The minimal polynomial of seven Pauli strings on three qubits

Each site has a spin ½ with Pauli matrices X, Y, Z, and a string is a product of these. Without writing a matrix, find the lowest eigenvalue E₀ of
  H = Z₂ + X₁Z₃ + Y₁Z₃ + X₁Z₂X₃ + Y₁Z₂Z₃ − X₁Y₂Z₃ − Z₁Z₂Y₃

In H², only commuting pairs leave cross terms:
  2(Z₂)(X₁Z₃) = 2X₁Z₂Z₃
  2(Z₂)(Y₁Z₃) = 2Y₁Z₂Z₃
  2(Z₂)(X₁Z₂X₃) = 2X₁X₃
  2(Z₂)(Y₁Z₂Z₃) = 2Y₁Z₃
  2(Z₂)(−Z₁Z₂Y₃) = −2Z₁Y₃
  2(X₁Z₃)(−X₁Y₂Z₃) = −2Y₂
  2(X₁Z₃)(−Z₁Z₂Y₃) = 2Y₁Z₂X₃
  2(Y₁Z₃)(X₁Z₂X₃) = 2Z₁Z₂Y₃
  2(Y₁Z₃)(Y₁Z₂Z₃) = 2Z₂
  2(Y₁Z₃)(−Z₁Z₂Y₃) = −2X₁Z₂X₃
  2(X₁Z₂X₃)(Y₁Z₂Z₃) = 2Z₁Y₃
  2(X₁Z₂X₃)(−X₁Y₂Z₃) = 2X₂Y₃
  2(X₁Z₂X₃)(−Z₁Z₂Y₃) = −2Y₁Z₃
  2(Y₁Z₂Z₃)(−X₁Y₂Z₃) = 2Z₁X₂
  2(Y₁Z₂Z₃)(−Z₁Z₂Y₃) = −2X₁X₃
Multiplying on,
  H² = 7 + 2X₁Z₂Z₃ + 2Y₁Z₂Z₃ − 2Y₂ + 2Y₁Z₂X₃ + 2Z₁Z₂Y₃ + 2Z₂ − 2X₁Z₂X₃ + 2X₂Y₃ + 2Z₁X₂
  H³ = 11Z₂ + 13X₁Z₃ + 15Y₁Z₃ + 11X₁Z₂X₃ + 11Y₁Z₂Z₃ − 13X₁Y₂Z₃ − 11Z₁Z₂Y₃ + 4Y₁X₃ + 2Z₁X₂ − 2Y₁Y₂Z₃ − 2Y₁Z₂X₃ + 2X₁Z₂Z₃ − 2X₂Y₃ + 4Y₁Y₂X₃
  H⁴ = 85 + 28X₁Z₂Z₃ + 28Y₁Z₂Z₃ − 28Y₂ + 28Y₁Z₂X₃ + 28Z₁Z₂Y₃ + 28Z₂ − 28X₁Z₂X₃ + 28X₂Y₃ + 28Z₁X₂

Try H⁴ = a + bH + cH² + dH³. Four of the coefficients require
  Y₂: −2c = −28
  Y₁X₃: 4d = 0
  constant: a + 7c = 85
  X₁Z₃: b + 13d = 0
The only solution is a = −13, b = 0, c = 14, d = 0, and it fits every string. No lower degree works, so the eigenvalues are exactly the roots of x⁴ − 14x² + 13 = (x − 1)(x + 1)(x² − 13). The lowest root is −√13 ≈ −3.6056.

Dividing out that root leaves q(x) = x³ − √13 x² − x + √13, with q(E₀) = −24√13, and the projector on the lowest level is
  q(H)/q(E₀) = (1/4)[1 + (1/3 − 5√13/39)Z₂ − (2√13/13)X₁Z₃ − (7√13/39)Y₁Z₃ + (−1/3 − 5√13/39)X₁Z₂X₃ + (1/3 − 5√13/39)Y₁Z₂Z₃ + (2√13/13)X₁Y₂Z₃ + (1/3 + 5√13/39)Z₁Z₂Y₃ + (1/3 − √13/39)X₁Z₂Z₃ − (1/3)Y₂ + (1/3 + √13/39)Y₁Z₂X₃ + (1/3 + √13/39)X₂Y₃ + (1/3 − √13/39)Z₁X₂ − (2√13/39)Y₁X₃ + (√13/39)Y₁Y₂Z₃ − (2√13/39)Y₁Y₂X₃].
Its trace is 8·(1/4) = 2, the number of ground states, and each coefficient in the bracket is that string's mean over them. As a check, ⟨H⟩ = 1/3 − 5√13/39 − 2√13/13 − 7√13/39 − 1/3 − 5√13/39 + 1/3 − 5√13/39 − 2√13/13 − 1/3 − 5√13/39 = −√13.